Low levels of the Tietz potential, bounded by tangent power laws

In the continuum in three dimensions, H = −½∇² + V(r) in atomic units, with V(r) = −60/(r(1 + r)²). A level (n,ℓ) has n radial nodes and angular momentum ℓ. Bound (0,0), (0,1), (1,0), (1,1), (0,3), (2,0), (1,2), (0,4) and (2,1), with errors relative to each level's binding energy.

Bounds are rounded outwards (lower ones down, upper ones up). Errors and gaps come from the printed numbers.

Here V′ = 60(1 + 3r)/(r²(1 + r)³) is positive, and V″ = −120(1 + 4r + 6r²)/(r³(1 + r)⁴). If V is a convex function of h(r), each tangent c + a h lies below V and bounds every level from below, by min–max. Concavity gives upper bounds. Any contact radius t is valid. The tables round the best t, and give the tangent's a and c, the level in the potential a h, and the bound that results. Errors are measured from the middle of the node count's intervals, in the last table.

For h = −1/r, rV″ + 2V′ = −360/(1 + r)⁴ is negative, so V is concave in h. Then a = 60(1 + 3t)/(1 + t)³ and c = 120/(1 + t)³. The Coulomb levels give E ≤ c − 0.5a²/N², with N = n + ℓ + 1. This is best where t³V′ = 60t(1 + 3t)/(1 + t)³ equals N².
level | N | t | a | c | level of a h | upper | error
(0,0) | 1 | 0.0167 | 59.9520 | 114.18 | −1797.12 | −1682.9 | 0.084%
(0,1) | 2 | 0.067 | 59.320 | 98.78 | −439.86 | −341.0 | 0.68%
(1,0) | 2 | 0.067 | 59.320 | 98.78 | −439.86 | −341.0 | 1.4%
(1,1) | 3 | 0.158 | 56.954 | 77.28 | −180.21 | −102.9 | 5.6%
(0,3) | 4 | 0.31 | 51.51 | 53.38 | −82.92 | −29.5 | 7.6%
(2,0) | 3 | 0.158 | 56.954 | 77.28 | −180.21 | −102.9 | 7.1%
(1,2) | 4 | 0.31 | 51.51 | 53.38 | −82.92 | −29.5 | 17%
(0,4) | 5 | 0.62 | 40.362 | 28.225 | −32.582 | −4.35 | 29%
(2,1) | 4 | 0.31 | 51.51 | 53.38 | −82.92 | −29.5 | 22%

From below, V ≥ −60/r gives E ≥ −1800/N²: −1800 for (0,0), −450 for (0,1), −450 for (1,0), −200 for (1,1), −112.5 for (0,3), −200 for (2,0), −112.5 for (1,2), −72.0 for (0,4) and −112.5 for (2,1).

A validated node count gives the true levels. They are shown with the gap between the best bounds above, the uncertified mean radius, and the local power 1 + rV″/V′ there:
level | E between | envelope gap | ⟨r⟩ | power
(0,0) | −1684.32 and −1684.31 | 7.0% | 0.0250 | −1.00
(0,1) | −343.35 and −343.34 | 32% | 0.0847 | −1.03
(1,0) | −345.69 and −345.68 | 32% | 0.101 | −1.04
(1,1) | −109.06 and −109.05 | 89% | 0.221 | −1.14
(0,3) | −31.94 and −31.93 | 260% | 0.356 | −1.27
(2,0) | −110.82 and −110.81 | 88% | 0.237 | −1.16
(1,2) | −35.63 and −35.62 | 233% | 0.410 | −1.32
(0,4) | −6.158 and −6.157 | 1100% | 0.694 | −1.55
(2,1) | −38.04 and −38.03 | 218% | 0.442 | −1.35

Of the eight steps between these levels in order of energy, the envelopes prove (0,0) < (1,0) and (0,1) < (2,0). Concavity in −1/r itself (Baumgartner–Grosse–Martin) puts (1,0) below (0,1), (2,0) below (1,1), (1,2) below (0,3) and (2,1) below (1,2), in fact by 2.3, 1.8, 3.7 and 2.4.